A moment hierarchy for spins 1/2 on a polyhedron of 12 triangles and 12 quadrilaterals

All 20 sites have spin s = 1/2. H = Σ J Sᵢ·Sⱼ over 42 bonds:
J = 1 on the path 1–2–…–20, 1–13, 1–14, 2–4, 3–7, 3–11, 3–13, 4–7, 4–14, 5–15, 6–9, 6–10, 6–20, 7–11, 8–11, 10–19, 10–20, 12–19, 13–16, 14–16, 15–17, 15–20, 16–19, 18–20
It has 1,048,576 states and 6 site symmetries. Enclose its ground-state energy E₀.

Bounds are rounded outwards (lower ones down, upper ones up). Gaps and percentages come from the printed bounds.

Luttinger–Tisza. As a matrix, J + diag(μ) ⪰ 0 for μ = 2.78 on {1,2,8,9,17,18}, 3.01 on {3,5,7,10,12,14,16,20} and 3.27 on {4,6,11,13,15,19}. Then H + ½Σ μSᵢ² is a sum of squares, and E₀ ≥ −½Σ μ s(s+1) = −½(6×2.78×0.75 + 8×3.01×0.75 + 6×3.27×0.75) ≥ −22.643. With s² instead, unentangled states have ⟨H⟩ ≥ −7.548.

Or split H into solvable pieces and their symmetry images, and add up the minima. S(A) sums the spins on the sites A:
  0.5 S₁·S(2,13,14) ≥ −0.5×(1/2)×(3/2 + 1) = −0.625 [6 images]
  0.5 S₄·S(5,7,14) ≥ −0.5×(1/2)×(3/2 + 1) = −0.625 [6 images]
  0.25 S(1,13,14)² ≥ 0.25×(1/2)×(3/2) = 0.1875; likewise S(2,3,4)², S(6,9,10)², S(7,8,11)², S(15,16,17)² and S(18,19,20)²
  0.25 S(3,4,7)² ≥ 0.25×(1/2)×(3/2) = 0.1875; likewise S(3,7,11)², S(6,10,20)², S(10,19,20)², S(13,14,16)² and S(14,15,16)²
  0.5 S₄·S(5,14) ≥ −0.5×(1/2)×(1 + 1) = −0.5; likewise S₆·S(5,7), S₁₁·S(10,12), S₁₃·S(3,12), S₁₅·S(5,20) and S₁₉·S(12,16)
Pairs in several pieces get their full J: 2×0.5 = 1 on 1–2, 1–13, 1–14, 3–4, 3–7, 3–11, 3–13, 4–5 (and pairs equivalent by symmetry). Subtract the squares' s(s+1) terms, 9×0.75 = 6.75. So E₀ ≥ −6×0.625 − 6×0.625 + 6×0.1875 + 6×0.1875 − 6×0.5 − 6.75 = −15. Luttinger–Tisza's optimum would make 0.5 S₄·S(5,7,14) ≈ −1.12, below its minimum.

Singlets on 1–14, 2–4, 3–13, 5–15, 6–9, 7–8, 10–11, 12–19, 16–17, 18–20 give E₀ ≤ −10×0.75 = −7.5.

Matrix-product states of spin 0 keeping 10, 30, 100 and 252 multiplets (3 s) certify E₀ ≤ −11.586, −11.770, −11.791 and −11.791. From below, minimize ⟨H⟩ over moments that obey ⟨O†O⟩ ≥ 0 for O in a growing span of operators, and two commutator conditions that any ground state meets. Quadratics are Sᵢ·Sⱼ, Sᵢ×Sⱼ and the symmetric traceless tensors SᵢᵃSⱼᵇ. Gaps are relative to the best trial energy, −11.791:
  the identity and the 20 spins, which is Luttinger–Tisza with the best μ (37 moments, <0.1 s): E₀ ≥ −22.592, gap 92%
  + quadratics on the 42 bonds (412 moments, 0.2 s): E₀ ≥ −12.405, gap 5.2%
  + ⟨[H, Sᵢ·Sⱼ×Sₖ]⟩ = 0 on connected sites, where it needs no new moments (412 moments, 0.2 s): E₀ ≥ −12.395, gap 5.1%
  + ⟨[O†, [H, O]]⟩ ≥ 0 on bonds (437 moments, 0.5 s): E₀ ≥ −12.351, gap 4.7%
So −0.6176 ≤ E₀/20 ≤ −0.5895. Entanglement gains at least −7.548 + 11.791 = 4.243, and the enclosure's width, 0.56, is 13% of that.

The quadratics gain 10.187 in reaching −12.405. That bound barely changes without Sᵢ·Sⱼ, falls to −13.567 (11% of the gain lost) without Sᵢ×Sⱼ and barely changes without the tensors.

Uncertified mean ⟨Sᵢ·Sⱼ⟩ in the last relaxation (trial state in brackets), for 54 of the 190 pairs:
  distance 1: −0.491 (−0.464) on 3 pairs like 1–2, −0.263 (−0.286) on 6 pairs like 1–13, −0.351 (−0.351) on 6 pairs like 1–14, 0.027 (0.111) on 6 pairs like 3–4, −0.229 (−0.258) on 3 pairs like 3–7, −0.335 (−0.323) on 6 pairs like 3–11, −0.383 (−0.373) on 6 pairs like 3–13
  distance 2: 0.192 (0.198) on 6 pairs like 1–3
  distance 3: −0.164 (−0.157) on 6 pairs like 1–5
  distance 4: 0.131 (0.122) on 6 pairs like 1–6
The pieces' gap of 27% arises as the trial state's unrounded correlations give 0.5 S₁·S(2,13,14) ≈ −0.55 against −0.625, 0.5 S₄·S(5,7,14) ≈ −0.54 against −0.625, 0.25 S(1,13,14)² ≈ 0.30 against 0.1875, 0.25 S(3,4,7)² ≈ 0.33 against 0.1875 and 0.5 S₄·S(5,14) ≈ −0.38 against −0.5.

With ⟨H⟩ at most the trial energy, quadratics and commutators certify that in any ground state ⟨Sᵢ·Sⱼ⟩, averaged over the 6 pairs like 3–4, is in [−0.316, 0.238], which leaves its sign open. Likewise S(S+1) ≤ 11, so the total spin is at most 2.